Sturmian bounds for Li₂H₃⁸⁺ as an uneven chain

Nuclei 1–5, of charges 1, 3, 1, 3, 1, are fixed on the z axis at 0, 0.6, 1.5, 2.1 and 3. An electron in ℝ³, at distances r₁, …, r₅ from them, has H = −½Δ − 1/r₁ − 3/r₂ − 1/r₃ − 3/r₄ − 1/r₅ in atomic units. We enclose its ground energy E.

Bounds are rounded outwards (lower ones down, upper ones up), and the ratios Mv/v up for E's lower bound and down for its upper one. Gaps and percentages of −E come from the printed bounds.

The point group is C∞v, and no two sites are equivalent. The table gives the distances Rᵢⱼ, the potential of the other charges Zⱼ, and ⟨H⟩ (rounded up) in each nucleus's own 1s orbital. Distances, overlaps and matrices are shown rounded, but used unrounded.
site | to 1 | to 2 | to 3 | to 4 | to 5 | Σ Zⱼ/Rᵢⱼ | 1s energy
1 | 0 | 0.6 | 1.5 | 2.1 | 3 | 7.43 | −5.36
2 | 0.6 | 0 | 0.9 | 1.5 | 2.4 | 5.19 | −9.54
3 | 1.5 | 0.9 | 0 | 0.6 | 1.5 | 9.67 | −6.54
4 | 2.1 | 1.5 | 0.6 | 0 | 0.9 | 5.25 | −9.60
5 | 3 | 2.4 | 1.5 | 0.9 | 0 | 5.58 | −4.91
Site 4 gives E ≤ −9.60, and merging all 9 units of charge gives E ≥ −40.5.

In the inner product of −½Δ + k²/2, k/rᵢ = Σₙ Pᵢₙ/n, where Pᵢₙ projects on the n² Sturmians of shell n about site i (hydrogen orbitals, all with exponent k). So H ≥ −k²/2 exactly when K = Σ ZᵢPᵢₙ/n is at most k (Birman–Schwinger). Past shell N, replacing 1/n by 1/(N+1) raises K and gives a lower bound on E, while replacing it by 0 gives an upper bound. As Σₙ Pᵢₙ = 1, either leaves a finite matrix.

For N = 1, K ≤ 4.5 + ½Σ ZᵢPᵢ₁, and that sum's nonzero eigenvalues are those of Mᵢⱼ = S(Rᵢⱼ)Zⱼ, with the overlap S(R) = (1+kR)e^(−kR). For a positive v, the top one lies between the least and greatest (Mv)ᵢ/vᵢ (Collatz–Wielandt). At k = 6.1, S(0.6) = 0.120, S(0.9) = 0.027, S(1.5) = 0.0011 and the rest are under 0.0005. Here are M and a v:
M | 1 | 2 | 3 | 4 | 5 | v | Mv/v
1 | 1 | 0.360 | 0.001 | <0.001 | <0.001 | 1 | 1.361
2 | 0.120 | 3 | 0.027 | 0.003 | <0.001 | 1 | 3.150
3 | 0.001 | 0.080 | 1 | 0.360 | 0.001 | 1 | 1.443
4 | <0.001 | 0.003 | 0.120 | 3 | 0.027 | 1 | 3.150
5 | <0.001 | <0.001 | 0.001 | 0.080 | 1 | 1 | 1.082
So K ≤ 4.5 + 3.150/2 ≤ 6.1, and E ≥ −18.605.
For the upper bound, K ≥ Σ ZᵢPᵢ₁. At k = 3.4, S(0.6) = 0.395, S(0.9) = 0.190, S(1.5) = 0.037, S(2.1) = 0.0065, S(2.4) = 0.0026 and the rest are under 0.0005. Here are M and a v:
M | 1 | 2 | 3 | 4 | 5 | v | Mv/v
1 | 1 | 1.186 | 0.037 | 0.019 | <0.001 | 3 | 3.460
2 | 0.395 | 3 | 0.190 | 0.112 | 0.003 | 6 | 3.436
3 | 0.037 | 0.571 | 1 | 1.186 | 0.037 | 4 | 3.672
4 | 0.006 | 0.112 | 0.395 | 3 | 0.190 | 6 | 3.410
5 | <0.001 | 0.008 | 0.037 | 0.571 | 1 | 1 | 4.623
So K reaches 3.410 ≥ 3.4, and E ≤ −5.78.

More shells, with k tuned, give these bounds in interval arithmetic. Only functions invariant under C∞v are needed, as the ground state is positive.
N | functions | tail 9/(N+1) | lower | upper | gap/(−E) | time
1 | 5 | 9/2 | −18.1 | −5.9 | 122% | 60 ms
2 | 15 | 3 | −13.1 | −7.0 | 61% | 40 ms
3 | 30 | 9/4 | −11.4 | −8.3 | 31% | 40 ms
4 | 50 | 9/5 | −10.7 | −9.0 | 17% | 40 ms
6 | 105 | 9/7 | −10.24 | −9.71 | 5.3% | 60 ms
8 | 180 | 1 | −10.14 | −9.90 | 2.4% | 0.1 s
12 | 390 | 9/13 | −10.078 | −10.002 | 0.76% | 0.3 s
16 | 680 | 9/17 | −10.063 | −10.027 | 0.36% | 0.8 s
20 | 1050 | 3/7 | −10.057 | −10.037 | 0.20% | 1.8 s
From N = 12 to 20 the gap falls like N^−2.6. The upper bound passes site 4's −9.60 by N = 6. An uncertified Ritz calculation in 233 Gaussians gives −10.049.

A cut only misprices the weight beyond it. Here, uncertified, are the N = 20 trial state's weights ⟨Pᵢₙ⟩ in percent, the Gaussians' ⟨1/rᵢ⟩ = −∂E/∂Zᵢ, and the same derivative of the N = 2 lower bound.
site | n=1 | 2 | 3 | 4 | 5 | 6 | n>6 | ⟨1/rᵢ⟩ | at N=2
1 | 4.2 | 14.3 | 17.2 | 11.1 | 10.8 | 13.9 | 28.5 | 0.871 | 1.79
2 | 32.5 | 10.0 | 11.8 | 15.7 | 12.7 | 5.5 | 11.8 | 1.60 | 3.10
3 | 26.9 | 30.1 | 27.0 | 4.1 | 6.0 | 1.6 | 4.3 | 1.71 | 1.89
4 | 49.4 | 13.7 | 8.8 | 8.7 | 7.6 | 3.7 | 8.1 | 2.05 | 3.13
5 | 1.0 | 7.5 | 20.7 | 22.3 | 12.5 | 7.8 | 28.2 | 0.764 | 1.60
So ⟨−½Δ⟩ ≈ −10.05 + 0.871 + 3×1.60 + 1.71 + 3×2.05 + 0.764 ≈ 4.2. Cutting only some sites from 16 shells to 2 drops the lower bound from −10.07 to −11.38 for {2} (13% of −E), −11.31 for {4} (12%), −10.54 for {1} (4.7%), −10.53 for {5} (4.6%) and −10.16 for {3} (0.90%).

Changing the charge of {2}, at N = 16:
charge | E
0.75 | [−8.216, −8.188]
1.5 | [−8.754, −8.721]
2.25 | [−9.317, −9.282]
3 | [−10.063, −10.027]
3.75 | [−12.268, −12.177]
4.5 | [−15.39, −15.21]
E is concave in it, with slope −⟨1/r₂⟩. So the chords from 3 to 2.25 and 3.75 prove 0.94 ≤ ⟨1/r₂⟩ ≤ 2.99.